Delsarte–Yudin and Cohn–Woo three-point bounds for 25 particles on the sphere S¹¹ with the inverse-cube repulsion 1/r³

N = 25 classical particles lie on the unit sphere in ℝ¹², and r is the chord between two. The energy E sums 1/r³ over all 300 pairs, and E₀ is its minimum.

Bounds are rounded outwards (lower ones down, upper ones up). The percentages that pairs and triples leave or close come from the printed bounds.

With t = x·y = 1 − r²/2, a pair has f(t) = 1/(2 − 2t)^(3/2). The zonal polynomials of S¹¹ are P₁ = t, P₂ = (12t² − 1)/11, P₃ = (14t³ − 3t)/11, P₄ = (224t⁴ − 84t² + 3)/143, … By the addition theorem, each structure factor S_k = 1 + (2/25) Σ_pairs P_k(t) is a sum of squares. For h = Σ c_k P_k,
E = 312.5 c₀ − 12.5 h(1) + Σ_pairs (f − h) + 12.5 Σ_(k≥1) c_k S_k,
so E₀ ≥ 312.5 c₀ − 12.5 h(1) if h ≤ f and c₁, c₂, … ≥ 0.

Where should h touch f? The uniform moments are ⟨t^j⟩ = 0, 1/12, 0, 1/56, … If S₁ to S_m vanished, a particle's 24 partners would have Σ t^j = 25⟨t^j⟩ − 1 = −1, 13/12, −1, −31/56, … up to j = m. Rule m, the Gauss or Radau quadrature for these sums, puts w partners at each root t of a polynomial. As f's derivatives are nonnegative, its Hermite interpolant there is an h ≤ f. Each has c_k ≥ 0, and proves E₀ ≥ 12.5 Σ w f. The last column is the rule's own 1 + Σ w P_(m+1)(t), which no real configuration can make negative. All entries are calculated from the unrounded t and w.
m | polynomial | t (w) | f(t) | lower bound | S_(m+1)
1 | 24t + 1 | −1/24 (24) | 0.3326 | 99.76 | −1.1
2 | (t + 1)(276t − 1) | −1 (1.08), 0.004 (22.92) | 0.1250, 0.3555 | 103.524 | −0.11
3 | 144t² + 132t − 1 | −0.924 (1.27), 0.008 (22.73) | 0.1325, 0.3576 | 103.707 | 2.3
At m = 4, the rule has a root outside (−1, 1). Rule 3 has S₅ = 0.29, S₆ = 1.5, S₇ = 0.48, S₈ = 1.5, S₉ = 0.68, and nothing negative up to k = 16, so by duality those degrees add nothing.

For an explicit h of degree 3, round the nodes to −0.9, −0.9, 0, 0 (doubled where h is tangent). Calculated unrounded and shown to 5 decimals, f's divided differences are
order 0: 0.135, 0.135, 0.35355, 0.35355
order 1: 0.10658, 0.24284, 0.53033
order 2: 0.1514, 0.31943
order 3: 0.1867
h = 0.135 + 0.10658(t + 0.9) + 0.1514(t + 0.9)² + 0.1867(t + 0.9)²t
= 0.35355 + 0.53033t + 0.48746t² + 0.1867t³
= 0.39418 + 0.57034 P₁ + 0.44684 P₂ + 0.14669 P₃.
Here f − h = (t + 0.9)²t² f⁽⁴⁾(ξ)/24 ≥ 0, h(1) = 1.558 and E₀ ≥ 103.70.

Could real particles follow rule 3? Call its shells A, B. The polynomials ℓ_a = Σ ℓ_ak P_k that are 1 on shell a and 0 on the others are 0.0081 − 1.0733 P₁, 0.9919 + 1.0733 P₁. Sums of their products would be uniform averages, so a pair in shell c, at t, would carry 25 Σ ℓ_ak ℓ_bk P_k(t)/n_k − ℓ_a(1)δ_bc − ℓ_b(1)δ_ac triangles with the other sides a and b, where n_k = 1, 12 counts harmonics. The table uses the unrounded t and ℓ.
ab on c | Gram determinant | count
AA on A | −3.141 | −0.086
AB on A | −0.695 | 0.353
BB on A | 0.146 | 22.38
AA on B | −0.695 | 0.02
AB on B | 0.146 | 1.247
BB on B | 1 | 20.486
The count is negative for AA on A. The count is positive, although a negative determinant forbids the triangle, for AB on A and AA on B. About one particle, each of its B partners would see others at azimuthal cosines −0.924 (×1.247), 0.007 (×20.486), so (from the unrounded values) their structure factors on S¹⁰ would start 0, 0, 0.02, 2.33, 0.32, 1.4.

For three distinct particles x, y, z let u = x·y, v = x·z, p = y·z − uv and q = (1 − u²)(1 − v²). The zonal polynomials of the azimuths about x become Q₀ = 1, Q₁ = p, Q₂ = (11p² − q)/10, Q₃ = (13p³ − 3pq)/10, Q₄ = (65p⁴ − 26p²q + q²)/40, Q₅ = (17p⁵ − 10p³q + pq²)/8, … Averaged over triples, M_k[i, j] = 23⟨u^i v^j Q_k⟩ + ⟨u^(i+j) (1 − u²)^k⟩ is positive semidefinite, by the same addition theorem, and the Gram determinant requires q ≥ p². A semidefinite program adds this up to total degree D, and interval arithmetic verifies its bound.
D | moments | nearest shells t (w) with w > 0.06, uncertified | lower bound | seconds
6 | 22 | −1 (0.7), −0.79 (0.6), 0.01 (22.6), 0.28 (0.1) | 103.778 | 0.3
8 | 40 | −1 (0.6), −0.89 (0.5), −0.22 (1.1), 0.01 (21.8) | 103.881 | 0.3
10 | 66 | −1 (0.9), −0.81 (0.2), −0.43 (0.1), −0.02 (17.2), 0.08 (5.6) | 103.901 | 1.6
12 | 101 | …, −0.86 (0.1), −0.67 (0.1), −0.09 (3.7), 0.01 (18.2), 0.17 (1) | 103.915 | 0.7
14 | 146 | …, −0.76 (0.2), −0.42 (0.1), −0.04 (11.7), 0.04 (10.8), 0.23 (0.3) | 103.919 | 5.2
16 | 203 | −1 (0.9), −0.75 (0.1), −0.06 (7.4), 0.03 (14.8), 0.18 (0.7) | 103.920 | 29

The best of 1000 numerical descents has, numerically, 4 kinds of site (20 + 2 + 2 + 1). Its pairs lie at t = −1.000 (×10), −0.856 (×1), −0.805 (×2), −0.716 (×2), −0.070 (×20), −0.037 (×20), −0.006 (×90), 0.004 (×20), 0.006 (×90), 0.040 (×20), 0.064 (×20), 0.268 (×2), 0.284 (×2), 0.294 (×1), where f = 0.1250, 0.1398, 0.1459, 0.1573, 0.3192, 0.3346, 0.3502, 0.3557, 0.3570, 0.3757, 0.3903, 0.5649, 0.5837, 0.5966 (at the unrounded t). Its verified energy gives 103.920 ≤ E₀ ≤ 104.048. Random positions average 130.76, so the correlation energy (the amount that the upper bound saves) is 26.71. Pairs alone leave 1.3% of the correlation energy. Triples close 20.8% of that at D = 6, 51.0% at D = 8, 56.9% at D = 10, 61.0% at D = 12, 62.2% at D = 14 and 62.5% at D = 16, leaving 0.48%.

At D = 8 the gain over pairs (uncertified) falls to 54% without M₀, 36% without M₁ and 66% without M₂. It stays above 95% without any one of q ≥ p², M₃ and M₄. At D = 16, S₁ to S₅ are 0, 0.0022, 0.0079, 2.4, 0.067 in the relaxed optimum (where 0 means under 10⁻⁴) and 3.9×10⁻⁶, 0.013, 0.021, 2.4, 0.14 in the trial. On the trial, the certificate's slack comes from M₂ (61%), penalized triangles (18%), M₁ (16%) and smaller terms (5%). No pair's slack can exceed the gap, so interval bounds on it show that a ground state has every r ≥ 0.52.